H₅⁴⁺ as a square pyramid: a lower bound from the local energy of a combination of Slater functions

An electron moves around these fixed nuclei, with positions (x, y, z) in bohr:
  1: charge 1 at (0, 0, 0.9)
  2: charge 1 at (1.13, 0, −0.22)
  3: charge 1 at (0, 1.13, −0.22)
  4: charge 1 at (−1.13, 0, −0.22)
  5: charge 1 at (0, −1.13, −0.22)
E is the ground-state energy. In atomic units, without the constant repulsion between the nuclei, H = −∇²/2 + V, where V is the sum over the nuclei of −(charge)/(distance from the nucleus). Write Δ for ∇².
A variational calculation with many Gaussians gives E ≈ −3.3311 (computed). The task is to prove a lower bound without a basis set.

Terms that are alike share a coefficient, and are written as sums:
  Σ is over all the nuclei
  Σ_A is over nucleus 1
  Σ_B is over nuclei 2, 3, 4 and 5
  Σ_K is over the pairs (1, 2), (1, 3), (1, 4) and (1, 5), 1.6 apart
  Σ_L is over the pairs (2, 3), (2, 5), (3, 4) and (4, 5), 1.6 apart
  Σ_M is over the pairs (2, 4) and (3, 5), 2.3 apart
  Σ_T is over the triples (1, 2, 3), (1, 2, 5), (1, 3, 4) and (1, 4, 5)
  Σ_U is over the triples (1, 2, 4) and (1, 3, 5)
Inside a sum, a, b and d are the electron's distances from the first, second and third nucleus. So |∇a| = 1 and Δa = 2/a, and c = ∇a·∇b is the cosine of the angle between the directions to the two nuclei. Also r² = x² + y² + z².

For a positive function P, which may have cusps but no kink across a surface, the local energy of φ = P is
  W = Hφ/φ = V − ΔP/(2P).
For any state ψ, integration by parts gives ⟨ψ|H − W|ψ⟩ = ∫|∇ψ − ψ∇φ/φ|²/2 ≥ 0, so E ≥ inf W (Barta's inequality). If P is a linear combination of fixed functions, W ≥ a given bound is one linear constraint on the coefficients for each point, so the best bound comes from linear programs, and needs no integrals. Only a few constraints are active. Adding a multiple of f to P changes W at the rate ((V − W)f − Δf/2)/P. The sum of these rates, weighted by the active constraints' Lagrange multipliers, is the rate at which the best bound starts to change, so it gives the coefficient's sign. The exception is an f that outgrows P far away, as a negative coefficient would then make P negative. Limits are for ε → 0⁺. Where W diverges, the constraint is that its leading coefficient is not negative, and the rates are those of that coefficient. The rates use the printed coefficients. Multipliers and optimized values are only computed. The multipliers add up to 1, apart from those where W diverges, and negligible ones are left out. “Proved” means that P > 0 and W ≥ the bound were verified for all configurations by interval arithmetic on boxes, with 1/r as a coordinate far away, and with each pole bounded through its coefficient. Proved bounds are rounded down, and the gaps and their percentages come from the bounds and E as printed.

Far away, W tends to −k²/2 if P falls off as exp(−kr), so the bound can only approach E if k ≤ √(−2E) ≈ 2.58. Start with equal orbitals on all the nuclei, P = Σ(exp(−2.1a)). At a nucleus, W has a pole with coefficient 2.1/P minus the charge. For one nucleus of each kind:
  nucleus 1: P ≈ 1.142, coefficient 0.839
  nucleus 2: P ≈ 1.114, coefficient 0.885
No pole is negative, and E ≥ −4.82 is proved, which leaves a gap of 1.5 to the computed E. W is lowest at (0, 0, 0), 0.90 from nucleus 1, which is constraint (1).

Each new term comes from a scan of simple ones, with exponents and constants sized from the variational calculation. Every candidate in turn is added, with all the coefficients roughly optimized, and is set aside if that fails or makes them very large. One of the rest is picked by how close its bound comes to the computed E, with a penalty for a long formula. The other candidates shown are sampled afterwards, favouring those that gain, but leaving out any that beat it or nearly tie. Pairs of the candidates shown are tried too, though some may be skipped. A pair is kept only if it looks clearly better than those tried that include the term picked and have no tiny coefficient. The search also tries dropping a term that it added earlier. These tries are reported only when they are adopted.

Round 1. About 100 candidates are tried for a term βf, including these:
  f = Σ_B(a exp(−6a)), Δf = Σ_B((2/a − 24 + 36a) exp(−6a)).
  f = Σ_K((a² − b²) exp(−3a)), Δf = Σ_K((−18a + 6b²/a + 9a² − 9b² + 12bc) exp(−3a)).
  f = Σ_L(ab exp(−1.5a − 1.5b)), Δf = Σ_L((2a/b + 2b/a − 6a − 6b + 2c + 4.5ab − 3ac − 3bc + 4.5abc) exp(−1.5a − 1.5b)).
  f = Σ_A(a³ exp(−2.1a)), Δf = Σ_A((12a − 16.8a² + 4.41a³) exp(−2.1a)). It outgrows P far away, so β ≥ 0.
  f = exp(−3√(3 + r²)), Δf = (9r²/(3 + r²) + 3r²/((3 + r²)√(3 + r²)) − 9/√(3 + r²)) exp(−3√(3 + r²)).
  f = Σ_L(b² exp(−2.1a) + a² exp(−2.1b)), Δf = Σ_L((6 − 4.2b²/a + 4.41b² − 8.4bc) exp(−2.1a) + (6 − 4.2a²/b + 4.41a² − 8.4ac) exp(−2.1b)). It outgrows P far away, so β ≥ 0.
One more from the sample is left out, because its weighted sum of rates is unreliable.
With all the coefficients optimized again:
  f | rate at (1) | best β | bound
  Σ_B(a exp(−6a)) | −0.074 | −3.0 | −4.59
  Σ_K((a² − b²) exp(−3a)) | 3.8 | 0.047 | −4.69
  Σ_L(ab exp(−1.5a − 1.5b)) | 0.55 | 3.0 | −4.16
  Σ_A(a³ exp(−2.1a)) | −0.011 | no gain (meaning under about 1% of what is left to gain)
  exp(−3√(3 + r²)) | 0.031 | 170 | −3.63
  Σ_L(b² exp(−2.1a) + a² exp(−2.1b)) | −4.2 | no gain
Keep exp(−3√(3 + r²)), so that P = Σ(exp(−2.1a)) + β exp(−3√(3 + r²)).
With β = 170, E ≥ −3.63 is proved, which leaves a gap of 0.30.
At the optimum, the active constraints are:
  (1) (0.8, 0.8, −0.1), 0.87 from nuclei 2 and 3: multiplier 0.64
  (2) (0, 0, 0.59), 0.31 from nucleus 1: multiplier 0.36

Round 2. About 100 candidates are tried for a term γf, including these:
  f = Σ_L(b² exp(−2.1a) + a² exp(−2.1b)). It outgrows P far away, so γ ≥ 0.
  f = Σ_A(a² exp(−3a)), Δf = Σ_A((6 − 18a + 9a²) exp(−3a)).
  f = Σ_B(a³ exp(−2.1a)), Δf = Σ_B((12a − 16.8a² + 4.41a³) exp(−2.1a)). It outgrows P far away, so γ ≥ 0.
  f = Σ_A(exp(−2.1a)/(1 + a)), Δf = Σ_A((−4.2/(a(1 + a)) + 4.41/(1 + a) − 2/(a(1 + a)²) + 4.2/(1 + a)² + 2/(1 + a)³) exp(−2.1a)).
  f = Σ_U(abd exp(−0.7a − 0.7b − 0.7d)). It outgrows P far away, so γ ≥ 0.
  f = Σ_T(exp(−0.7a − 0.7b − 0.7d)).
  f = Σ_M((a − b) exp(−2.1a) + (b − a) exp(−2.1b)), Δf = Σ_M((2/a − 4.2(a − b)/a − 2/b + 4.2(c − 1) + 4.41(a − b)) exp(−2.1a) + (−2/a + 2/b − 4.2(b − a)/b + 4.2(c − 1) + 4.41(b − a)) exp(−2.1b)).
With all the coefficients optimized again:
  f | rates at (1), (2) | weighted sum | best γ | bound
  Σ_L(b² exp(−2.1a) + a² exp(−2.1b)) | −1.3, −2.1 | −1.6 | no gain
  Σ_A(a² exp(−3a)) | −0.0046, −0.24 | −0.089 | −0.55 | −3.611
  Σ_B(a³ exp(−2.1a)) | −0.17, −0.70 | −0.36 | no gain
  Σ_A(exp(−2.1a)/(1 + a)) | −0.042, 0.65 | 0.21 | 0.024 | −3.621
  Σ_U(abd exp(−0.7a − 0.7b − 0.7d)) | 0.068, −0.77 | −0.23 | no gain
  Σ_T(exp(−0.7a − 0.7b − 0.7d)) | 0.12, 0.14 | 0.13 | 2.0 | −3.524
  Σ_M((a − b) exp(−2.1a) + (b − a) exp(−2.1b)) | 0.70, 0.42 | 0.60 | 0.23 | −3.575
Keep Σ_T(exp(−0.7a − 0.7b − 0.7d)), so that P = Σ(exp(−2.1a)) + β exp(−3√(3 + r²)) + γ Σ_T(exp(−0.7a − 0.7b − 0.7d)).
With γ = 2 and β = 120, E ≥ −3.526 is proved, which leaves a gap of 0.19.
At the optimum, the active constraints are:
  (1) (0, 0.71, −0.37), 0.45 from nucleus 3: multiplier 0.89
  (2) (0.7, 0.7, −0.4), 0.84 from nuclei 2 and 3: multiplier 0.11

Round 3. So far k = 2.1. Try other values in P = Σ(exp(−ka)) + β exp(−3√(3 + r²)) + γ Σ_T(exp(−ka/3 − kb/3 − kd/3)), with k/3 rounded up to two digits, optimizing the coefficients for each:
  k = 1.8: −3.673
  k = 2: set aside (meaning that the optimization failed, or made a coefficient far larger)
  k = 2.1: −3.524
  k = 2.2: set aside
  k = 2.4: set aside
  k = 2.5: −3.850
So k stays at 2.1.

Round 4. About 100 candidates are tried for a term δf, including these:
  f = Σ_L(exp(−1.05a − 1.05b)), Δf = Σ_L((−2.1/a − 2.1/b + 2.205(1 + c)) exp(−1.05a − 1.05b)).
  f = Σ_U((a + b + d) exp(−0.7a − 0.7b − 0.7d)). It outgrows P far away, so δ ≥ 0.
  f = Σ_L(exp(−1.5a − 1.5b)), Δf = Σ_L((−3/a − 3/b + 4.5 + 4.5c) exp(−1.5a − 1.5b)).
  f = exp(−3√(1 + r²)), Δf = (9r²/(1 + r²) + 3r²/((1 + r²)√(1 + r²)) − 9/√(1 + r²)) exp(−3√(1 + r²)).
  f = Σ_T((a + b + d) exp(−0.7a − 0.7b − 0.7d)). It outgrows P far away, so δ ≥ 0.
  f = Σ_M((a − b) exp(−2.1a) + (b − a) exp(−2.1b)).
  f = Σ_A(exp(−2.1a)), Δf = Σ_A((4.41 − 4.2/a) exp(−2.1a)).
With all the coefficients optimized again:
  f | rates at (1), (2) | weighted sum | best δ | bound
  Σ_L(exp(−1.05a − 1.05b)) | 0.14, 0.22 | 0.15 | 0.68 | −3.466
  Σ_U((a + b + d) exp(−0.7a − 0.7b − 0.7d)) | −0.11, 0.079 | −0.089 | no gain
  Σ_L(exp(−1.5a − 1.5b)) | 0.13, 0.15 | 0.13 | 0.67 | −3.461
  exp(−3√(1 + r²)) | −0.0019, −0.0040 | −0.0021 | −6.4 | −3.517
  Σ_T((a + b + d) exp(−0.7a − 0.7b − 0.7d)) | −0.27, 0.17 | −0.22 | no gain
  Σ_M((a − b) exp(−2.1a) + (b − a) exp(−2.1b)) | 0.47, 0.66 | 0.49 | 0.18 | −3.431
  Σ_A(exp(−2.1a)) | −0.067, −0.042 | −0.064 | −0.20 | −3.513
Keep Σ_M((a − b) exp(−2.1a) + (b − a) exp(−2.1b)), so that P = Σ(exp(−2.1a)) + β exp(−3√(3 + r²)) + γ Σ_T(exp(−0.7a − 0.7b − 0.7d)) + δ Σ_M((a − b) exp(−2.1a) + (b − a) exp(−2.1b)).
With δ = 0.18, γ = 1.6 and β = 67, E ≥ −3.433 is proved, which leaves a gap of 0.10.
At the optimum, the active constraints are:
  (1) (0.7, 0.7, −0.4), 0.84 from nuclei 2 and 3: multiplier 0.85
  (2) (0, 1.4, 0), 0.35 from nucleus 3: multiplier 0.15

Round 5. About 100 candidates are tried for a term ηf, including these:
  f = Σ_L(exp(−1.05a − 1.05b)).
  f = Σ_B(a³ exp(−2.1a)). It outgrows P far away, so η ≥ 0.
  f = Σ_M(exp(−0.42a − 1.68b) + exp(−1.68a − 0.42b)), Δf = Σ_M((−0.84/a − 3.36/b + 0.1764(17 + 8c)) exp(−0.42a − 1.68b) + (−3.36/a − 0.84/b + 0.1764(17 + 8c)) exp(−1.68a − 0.42b)).
  f = Σ_L(exp(−0.42a − 1.68b) + exp(−1.68a − 0.42b)), Δf = Σ_L((−0.84/a − 3.36/b + 0.1764(17 + 8c)) exp(−0.42a − 1.68b) + (−3.36/a − 0.84/b + 0.1764(17 + 8c)) exp(−1.68a − 0.42b)).
  f = Σ_B(a exp(−3a)), Δf = Σ_B((2/a − 12 + 9a) exp(−3a)).
One more from the sample is left out, because its weighted sum of rates is unreliable.
With all the coefficients optimized again:
  f | rates at (1), (2) | weighted sum | best η | bound
  Σ_L(exp(−1.05a − 1.05b)) | 0.25, −0.013 | 0.21 | 0.37 | −3.394
  Σ_B(a³ exp(−2.1a)) | −0.33, −1.3 | −0.48 | no gain
  Σ_M(exp(−0.42a − 1.68b) + exp(−1.68a − 0.42b)) | 0.026, 0.21 | 0.054 | 0.74 | −3.402
  Σ_L(exp(−0.42a − 1.68b) + exp(−1.68a − 0.42b)) | 0.20, 0.79 | 0.29 | 0.20 | −3.390
  Σ_B(a exp(−3a)) | 0.076, 0.43 | 0.13 | 0.044 | −3.428
Keep Σ_L(exp(−0.42a − 1.68b) + exp(−1.68a − 0.42b)), so that P = Σ(exp(−2.1a)) + β exp(−3√(3 + r²)) + γ Σ_T(exp(−0.7a − 0.7b − 0.7d)) + δ Σ_M((a − b) exp(−2.1a) + (b − a) exp(−2.1b)) + η Σ_L(exp(−0.42a − 1.68b) + exp(−1.68a − 0.42b)).
With η = 0.2, δ = 0.18, γ = 2.14 and β = 79, E ≥ −3.392 is proved, which leaves a gap of 0.061.

In all, P = Σ(exp(−2.1a)) + 79 exp(−3√(3 + r²)) + 2.14 Σ_T(exp(−0.7a − 0.7b − 0.7d)) + 0.18 Σ_M((a − b) exp(−2.1a) + (b − a) exp(−2.1b)) + 0.2 Σ_L(exp(−0.42a − 1.68b) + exp(−1.68a − 0.42b))
gives E ≥ −3.392. The gap is 1.8% of the binding energy, −E.